Combining N-representability conditions on a budget: the valence electrons of NF at 2.40 Å

NF, with its nuclei 2.40 Å apart along z. We keep 12 electrons in 8 atom-centred combinations of RHF/cc-pVTZ orbitals, and freeze the other 4. They are 1 = p(N→F), 2 = p(F→N), 3 = s(F), 4 = py(F), 5 = s(N), 6 = px(F), 7 = px(N), 8 = py(N).

H = Σ h_pq E_pq + ½ Σ (pq|rs)(E_pq E_rs − δ_qr E_ps), where E_pq = a_p†a_q + b_p†b_q, and a and b annihilate up and down electrons. Our bounds are for this finite model, defined by these rounded integrals, with h_pq = h_qp, (pq|rs) = (qp|rs) = (rs|pq) and all others zero. Repulsion integrals under 2 were replaced by their mean field. All energies are in millihartree.
h11 = −4630, h22 = −6627, h33 = −7499, h44 = −6636, h55 = −4975, h66 = −6641, h77 = −4506, h88 = −4509, h12 = 98, h13 = −3, h15 = −286, h23 = −207, h25 = 28, h35 = 8, h48 = 28, h67 = 19
(11|11) = 708, (11|22) = 258, (11|33) = 233, (11|44) = 234, (11|55) = 677, (11|66) = 234, (11|77) = 644, (11|88) = 644, (22|22) = 860, (22|33) = 841, (22|44) = 787, (22|55) = 231, (22|66) = 788, (22|77) = 230, (22|88) = 230, (33|33) = 907, (33|44) = 863, (33|55) = 211, (33|66) = 864, (33|77) = 211, (33|88) = 211, (44|44) = 890, (44|55) = 212, (44|66) = 803, (44|77) = 212, (44|88) = 213, (55|55) = 712, (55|66) = 212, (55|77) = 693, (55|88) = 692, (66|66) = 892, (66|77) = 213, (66|88) = 212, (77|77) = 727, (77|88) = 655, (88|88) = 728
(12|12) = 4, (15|15) = 135, (17|17) = 36, (18|18) = 37, (23|23) = 164, (24|24) = 44, (26|26) = 44, (34|34) = 173, (36|36) = 173, (46|46) = 44, (57|57) = 143, (58|58) = 141, (78|78) = 37
(11|12) = −14, (11|13) = −9, (11|15) = 21, (11|23) = 34, (11|35) = −4, (11|48) = −2, (11|67) = −2, (22|12) = −14, (22|13) = 2, (22|15) = 40, (22|23) = 28, (22|25) = −9, (22|48) = −3, (22|67) = −2, (33|12) = −17, (33|13) = 3, (33|15) = 34, (33|23) = −26, (33|25) = −10, (33|48) = −5, (33|67) = −3, (44|12) = −15, (44|15) = 34, (44|23) = 5, (44|25) = −8, (44|48) = −5, (44|67) = −3, (55|12) = −16, (55|13) = −9, (55|15) = −16, (55|23) = 27, (55|35) = −4, (55|48) = −3, (55|67) = −2, (66|12) = −15, (66|15) = 34, (66|23) = 4, (66|25) = −9, (66|48) = −4, (66|67) = −4, (77|12) = −15, (77|13) = −8, (77|15) = 3, (77|23) = 27, (77|35) = −4, (77|48) = −3, (77|67) = −3, (88|12) = −15, (88|13) = −8, (88|15) = 4, (88|23) = 27, (88|35) = −4, (88|48) = −4, (88|67) = −2
(12|15) = 5, (12|23) = 5, (13|23) = −6, (14|58) = 2, (15|23) = 8, (15|25) = −6, (15|35) = −3, (16|57) = 2, (17|27) = −2, (17|36) = 2, (17|57) = 7, (18|28) = −2, (18|34) = 2, (18|58) = 7, (23|25) = 2, (23|35) = −3, (24|34) = 11, (24|58) = 2, (26|36) = 10, (26|57) = 2, (27|57) = −2, (28|58) = −2, (34|38) = −2, (34|58) = 4, (36|57) = 4

What is the best lower bound on the energy E of the lowest singlet that we can find, if the conditions that we add to P, Q and G may cost 8000 in all? The variational 2-RDM (two-electron reduced density matrix) lower bound, or bootstrap, is a semidefinite program. Its unknowns are the one- and two-body moments (expectation values), and it minimizes ⟨H⟩ under conditions that the true state meets. The moments that it finds, the minimizer, need not be those of any state. They can be taken real, and averaged over spin rotations and the changes of orbitals' signs that leave H unchanged. We start with the sum rules ⟨N⟩ = 12, ⟨E_pq N⟩ = 12⟨E_pq⟩ and ⟨S²⟩ = 0, and with ⟨O†O⟩ ≥ 0 for every O that removes two electrons (the P condition), adds two (Q) or moves one (G).

For orbital 1, say, n1 = E11, m1 = 2 − n1, q1 = n1 − 1, S1 is its spin, and z1 and s1 project on zero and single occupation. A configuration lists the number of electrons in each orbital. The upper bound comes from a truncated configuration-interaction (CI) trial state, here multireference CISD (up to two electrons moved from 11222202 or 11222220), at −41177.944. Its main configurations, with their weights rounded down, are 11222202 50.8%, 11222220 37.7%, 02222202 4.8%, 02222220 3.7%, 02222112 0.45%, 02212221 0.44%. We build several such states with the help of full CI, which is affordable here, and pick one with a small error. Full CI also guides the search, by showing how much is left to gain. Numbers are computed in floating point unless they are called proved. Proved bounds are rounded outwards. Unproved energies and gains can be off by 1 in their last digit, as we round them so that they add up. Working uses the printed numbers, an expectation value given without working uses the unrounded moments, and a 0 may be a small number rounded.

P, Q and G give −41179.461, which leaves a gap of 1.517. We show a few of the moments, rounded, in units of 10⁻⁴. We mostly pick ones that differ a lot from the trial state's, or that a test below depends on.
moment | meaning | trial state | minimizer
s1 | p(N→F) singly occupied | 8906 | 8679
q1q2 | excess electrons in p(N→F) times excess electrons in p(F→N) | −983 | −1193
S1·S7 | spin correlation of p(N→F) and px(N) | 0 | −758
S1·S8 | spin correlation of p(N→F) and py(N) | 0 | 575
S2·S8 | spin correlation of p(F→N) and py(N) | 0 | −683
E75² | a pair from s(N) to px(N) | −197 | −641
E81² | a pair from p(N→F) to py(N) | −62 | −1287
Against the trial state, the minimizer changes the terms of H that move no electrons by −1.68. Among the others, it saves most on moving a pair from s(N) to px(N) (−6.35), then a pair from p(N→F) to py(N) (−4.53).

Erdahl's T1 condition is ⟨O†O + OO†⟩ ≥ 0 for any sum O of products of three annihilators. The three-body terms cancel. T2 is like T1, but for products of a creator followed by two annihilators. The negative eigenvalues of the whole T1 matrix, over spin orbitals, add up to −4502 in those units, with most weight on products of the orbitals 178 (22%), 278 (15%), 788 (12%) and 112 (11%). Those of T2 add up to −23347, led by 1†78 (10%), 2†78 (9%), 8†12 (8%) and 8†18 (6%).

To find the numbered tests, we scan thousands of simple inequalities at the minimizer, and pick a few that it breaks, favouring short ones with a large estimated gain.

(1) W = S2·S8 − S1·S8 vanishes unless py(N) has an unpaired electron. If only orbital 2 has one too, W ≥ −¾, and if only 1 has, W ≥ −¼. If both have, W is 0 in the quartet and ±½√3 in the doublets. So, rounding down, W ≥ −⅞ s8.
⟨⅞ s8 + S2·S8 − S1·S8⟩ = ⅞(636) + (−683) − 575 = −701.5, which is impossible. The trial state gives 53.

(2) An orbital that is empty or doubly occupied acts as a spin ½ (Anderson's pseudospin), which adding a pair flips. W = ¼[(n1 − 1)(n8 − 1) − (E18² + E81²)] is a product of the pseudospins of p(N→F) and py(N). It is ¼ or −¾ if neither is singly occupied, and otherwise 0. So W ≤ ¼(1 − s1).
⟨¼(1 − s1) − W⟩ = ⟨¼ − ¼ s1 − ¼ q1q8 + ½ E81²⟩ = 2500 − ¼(8679) − ¼(−489) + ½(−1287) = −191, which is impossible. The trial state gives 281.

(3) X = q1 + q2, the electrons in p(N→F) and p(F→N) less 2, takes integer values, so X² ≥ X.
⟨X⟩ = ⟨q1 + q2⟩ = −784 + 1142 = 358
⟨X²⟩ = ⟨2 − s1 − s2 + 2 q1q2⟩ = 20000 − 8679 − 8722 + 2(−1193) = 213
⟨½X(X − 1)⟩ = ½(213) − ½(358) = −72.5, which is impossible. The trial state gives 39.

(4) An odd number of electrons in p(F→N) and px(F) leaves a net spin. With Y = q2 − m6 and T = S2 + S6 + 2 S8, Y + 2Tz is odd, so its square is at least 1, and averaging over rotations gives 3Y² + 4T² ≥ 3.
⟨Y²⟩ = ⟨1 + m6 − s2 + 2 z6 − 2 q2m6⟩ = 10000 + 163 − 8722 + 2(0) − 2(157) = 1127
⟨T²⟩ = ⟨¾ s2 + ¾ s6 + 3 s8 + 2 S2·S6 + 4 S2·S8 + 4 S6·S8⟩ = ¾(8722) + ¾(162) + 3(636) + 2(1) + 4(−683) + 4(−76) = 5537
⟨3Y² + 4T² − 3⟩ = 3(1127) + 4(5537) − 30000 = −4471, which is impossible. The trial state gives 747. Mixing in 4471/5218 ≈ 86% of the trial state would repair it, so alone it can close at most that much of the gap.

Three sets in braces give the orbitals for each of O's three factors. Doublet or quartet limits O to that spin.
A condition's cost is its number of Lagrange multipliers: one for an equation or inequality, and r(r + 1)/2 for each spin block with r rows, which makes 6304 for P, Q and G. Its least eigenvalue is that of its matrix at the current minimizer, in the moments' units, with a row for each distinct product of operators. Its gain is the rise in the bound when we add it and solve again.
These are the candidates, each tried on its own. Some come from the tests. The others are of types drawn at random, with any orbitals picked from many choices for a large estimated gain, at this minimizer or at the one with another candidate added.
condition | cost | least eigenvalue | gain
(a) (4) alone | 1 | – | 0.019
(b) (1) for every choice of orbitals | 336 | – | 0.037
(c) quartet T1 | 1596 | 8.1 | 0.000
(d) doublet T2 on {1,2,7,8}†{1,7,8}{1,2,7,8} | 1830 | −661 | 0.528
(e) doublet T1 on {1,7,8}{1,2,7,8}{2,4,5,6,7,8} | 2145 | −490 | 0.439
(f) T1 on {1,2,5,7,8}{1,2,5,7,8}{1,2,6,7,8} | 2355 | −490 | 0.459
(g) quartet T2 on {1,2,6,7,8}†{1,2,4,8}{2,4,6,7,8} | 2485 | −505 | 0.562
(h) quartet T2 on {1,2,4,5,6}†{1,2,5,6,7}{2,4,5,6,7,8} | 5050 | −93 | 0.486

Do the gains add? We try some pairs.
conditions | cost | sum of their gains | gain together
(a) and (c) | 1597 | 0.019 | 0.019
(a) and (d) | 1831 | 0.547 | 0.528
(b) and (c) | 1932 | 0.037 | 0.037
(b) and (d) | 2166 | 0.565 | 0.528
(b) and (e) | 2481 | 0.476 | 0.442
(b) and (g) | 2821 | 0.599 | 0.563
(c) and (d) | 3426 | 0.528 | 0.528
(c) and (g) | 4081 | 0.562 | 0.562
(c) and (h) | 6646 | 0.486 | 0.486
(d) and (e) | 3975 | 0.967 | 0.532
(d) and (g) | 4315 | 1.090 | 0.567
(e) and (h) | 7195 | 0.925 | 0.856
Of these pairs, (d) and (g) overlap most, by 0.523. No pair gains much more than its parts.

These are all the combinations that fit the budget and leave no room for another candidate.
conditions | cost | sum of their gains | gain together
(a), (b), (c), (d) and (e) | 5908 | 1.023 | 0.532
(a), (b), (c), (d) and (f) | 6118 | 1.043 | 0.532
(a), (b), (c), (d) and (g) | 6248 | 1.146 | 0.568
(a), (b), (c), (e) and (f) | 6433 | 0.954 | 0.463
(a), (b), (c), (e) and (g) | 6563 | 1.057 | 0.564
(a), (b), (c), (f) and (g) | 6773 | 1.077 | 0.567
(a), (b), (c) and (h) | 6983 | 0.542 | 0.512
(a), (b), (d), (e) and (f) | 6667 | 1.482 | 0.532
(a), (b), (d), (e) and (g) | 6797 | 1.585 | 0.568
(a), (b), (d), (f) and (g) | 7007 | 1.605 | 0.569
(a), (b), (d) and (h) | 7217 | 1.070 | 0.920
(a), (b), (e), (f) and (g) | 7322 | 1.516 | 0.567
(a), (b), (e) and (h) | 7532 | 0.981 | 0.856
(a), (b), (f) and (h) | 7742 | 1.001 | 0.870
(a), (b), (g) and (h) | 7872 | 1.104 | 0.943
(a), (c), (d), (e) and (f) | 7927 | 1.445 | 0.532
We keep (a), (b), (g) and (h). Adding up the separate gains would have chosen (a), (b), (d), (f) and (g), and lost 0.374.

The gap is now 0.574. What is still wrong with the minimizer?
moment | meaning | trial state | minimizer
q7 | excess electrons in px(N) | −1405 | −2074
q8 | excess electrons in py(N) | 1482 | 2191
s7 | px(N) singly occupied | 62 | 280
E15² | a pair from s(N) to p(N→F) | −215 | −254
E75² | a pair from s(N) to px(N) | −197 | −378
Against the trial state, the minimizer changes the terms of H that move no electrons by +0.04. Among the others, it saves most on moving a pair from s(N) to px(N) (−2.59).

The negative eigenvalues of T1 add up to −95, led by 778 (22%), 115 (11%), 116 (10%) and 677 (7%). Those of T2 add up to −751, led by 4†14 (5%), 7†12 (5%), 4†24 (4%) and 2†78 (3%).

T2′ extends T2 by letting each of its two squares add its own single annihilators, on any of the same orbitals, to O.
Leaving out each addition in turn would lose 0.000, 0.000, 0.431 and 0.380. So (1) for every choice of orbitals, for one, could now be dropped. For comparison, P, Q and G would leave 0.989 with all of T1 at a cost of 15792, or 0.123 with all of T2′ at a cost of 164856.

For the conditions that we kept, the Lagrange multipliers write H as a constant plus terms with nonnegative expectation values (a sum-of-squares certificate, too long to print). Rounding them and the trial state, checking in exact arithmetic and rounding the result outwards proves −41178.518 ≤ E ≤ −41177.943.
Evaluating the certificate in the trial state shows where the remaining gap is, rounded so as to add up: 0.008 in P, 0.159 in Q, 0.213 in G, 0.075 in quartet T2 on {1,2,6,7,8}†{1,2,4,8}{2,4,6,7,8} and 0.119 in quartet T2 on {1,2,4,5,6}†{1,2,5,6,7}{2,4,5,6,7,8}. The other conditions have under 0.001 each. Full CI gives −41178.034, so 0.090 of the gap is the trial state's own error.